Counting the levels of a potential that changes its power

In the continuum in three dimensions, H = −∇² + V(r) (ħ = 1, mass ½), with V(r) = 0.5r²/(1 + r). For E = 4, 3.2 and 2.4, limit the number N(ℓ) of levels below E with angular momentum ℓ, and the total Σ(2ℓ + 1)N(ℓ).

Limits and their constants are rounded outwards to the digits shown (lower ones down, upper ones up), before being turned into whole counts. The tables' limits and the percentages come from the printed numbers.

In t = ln r, N(ℓ) counts the levels of −d²/dt² − q below −λ², where λ = ℓ + ½ and q = r²(E − V). At E = 4, q = 4r² − 0.5r⁴/(1 + r), which peaks at r ≈ 5.9 and vanishes at 8.90. As q ≤ 51.45 ≤ 7.5², only ℓ ≤ 6 can count (Hardy). Each nodal interval needs its own share of ∫q₊^p dt, where q₊ = max(q, 0) (Bargmann for p = 1, otherwise Glaser–Martin–Grosse–Thirring):
∫q₊ dt ≈ 57.424, times 1/2, gives N ≤ 28.72/λ
∫q₊² dt ≈ 1995.5, times 3/16, gives N ≤ 374.2/λ³
∫q₊⁴ dt ≈ 3647300, times 945/8192, gives N ≤ 420800/λ⁷
∫√q₊ dt ≈ 12.318, times 2/π, gives N ≤ 7.85, as V is monotonic (Calogero–Cohn)
Solvable wells in t, with y ∝ r^b, give both limits. Morse's c + A(2y − y²) has ⌈(√A − √(λ² − c))/|b| − ½⌉ levels. A negative count means none. Interval arithmetic proves:
(a) Aimed at ℓ = 0, y = (r/5.9)² allows q ≥ 51(2y − y²), so N ≥ ⌈3.070 − λ/2⌉.
(b) Aimed at ℓ = 0, y = (r/5.9)^(3/2) allows q ≤ 52(2y − y²), so N ≤ ⌈4.308 − 2λ/3⌉.
The table has the three integral limits that depend on λ, which are to be rounded down, and the lettered ones, which are to be rounded up. Then come the range that all the limits prove, Calogero and Cohn's included, and the true N from a validated node count.
ℓ | p=1 | p=2 | p=4 | (a) | (b) | proved | N
0 | 57.5 | 3000 | 53900000 | 2.82 | 3.98 | 3–4 | 4
1 | 19.2 | 111 | 24700 | 2.32 | 3.31 | 3–4 | 3
2 | 11.5 | 23.95 | 690 | 1.82 | 2.65 | 2–3 | 3
3 | 8.21 | 8.73 | 65.5 | 1.32 | 1.98 | 2 | 2
4 | 6.39 | 4.11 | 11.3 | 0.82 | 1.31 | 1–2 | 2
5 | 5.23 | 2.25 | 2.77 | 0.32 | 0.65 | 1 | 1
6 | 4.42 | 1.37 | 0.86 | −0.18 | −0.02 | 0 | 0
The total, 71, is bracketed by 3 + 9 + 10 + 14 + 9 + 11 = 56 and 4 + 12 + 15 + 14 + 18 + 11 = 74. For ℓ ≤ 6, Bargmann alone allows 386, and all the integrals 170. Numerically, as λ rises from ½, N drops at λ ≈ 0.83, 2.71, 4.53 and 6.30. These have Σλ ≈ 14.37 and Σλ³ ≈ 363.5, which are 50% and 97% of their Lieb–Thirring limits, 28.72 and 374.2.

At E = 3.2, q = 3.2r² − 0.5r⁴/(1 + r), which peaks at r ≈ 4.9 and vanishes at 7.28. As q ≤ 27.99 ≤ 5.5², only ℓ ≤ 4 can count. The integrals are about 31.159, 589.03, 318560 and 9.0634, so N ≤ 15.58/λ, 110.5/λ³, 36750/λ⁷ and 5.77.
(a) Aimed at ℓ = 0, y = (r/4.9)² allows q ≥ −0.04 + 28(2y − y²), so N ≥ ⌈2.145 − √(λ² + 0.04)/2⌉.
(b) Aimed at ℓ = 0, y = (r/4.9)^(3/2) allows q ≤ 28(2y − y²), so N ≤ ⌈3.028 − 2λ/3⌉.
ℓ | p=1 | p=2 | p=4 | (a) | (b) | proved | N
0 | 31.2 | 884 | 4710000 | 1.87 | 2.70 | 2–3 | 3
1 | 10.4 | 32.8 | 2160 | 1.38 | 2.03 | 2–3 | 2
2 | 6.24 | 7.08 | 60.3 | 0.89 | 1.37 | 1–2 | 2
3 | 4.46 | 2.58 | 5.72 | 0.39 | 0.70 | 1 | 1
4 | 3.47 | 1.22 | 0.99 | −0.11 | 0.03 | 0 | 0
The total, 26, is bracketed by 2 + 6 + 5 + 7 = 20 and 3 + 9 + 10 + 7 = 29.

At E = 2.4, q = 2.4r² − 0.5r⁴/(1 + r), which peaks at r ≈ 3.8 and vanishes at 5.65. As q ≤ 12.94 ≤ 4.5², only ℓ ≤ 3 can count. The integrals are about 14.350, 125.41, 14499 and 6.1405, so N ≤ 7.175/λ, 23.52/λ³, 1673/λ⁷ and 3.91.
(a) Aimed at ℓ = 0, y = (r/3.8)² allows q ≥ −0.07 + 13(2y − y²), so N ≥ ⌈1.302 − √(λ² + 0.07)/2⌉.
(b) Aimed at ℓ = 0, y = (r/3.8)^(3/2) allows q ≤ 13(2y − y²), so N ≤ ⌈1.904 − 2λ/3⌉.
ℓ | p=1 | p=2 | p=4 | (a) | (b) | proved | N
0 | 14.4 | 189 | 215000 | 1.01 | 1.58 | 2 | 2
1 | 4.79 | 6.97 | 97.92 | 0.54 | 0.91 | 1 | 1
2 | 2.87 | 1.51 | 2.75 | 0.04 | 0.24 | 1 | 1
3 | 2.05 | 0.55 | 0.27 | −0.46 | −0.42 | 0 | 0
The total is exactly 2 + 3 + 5 = 10.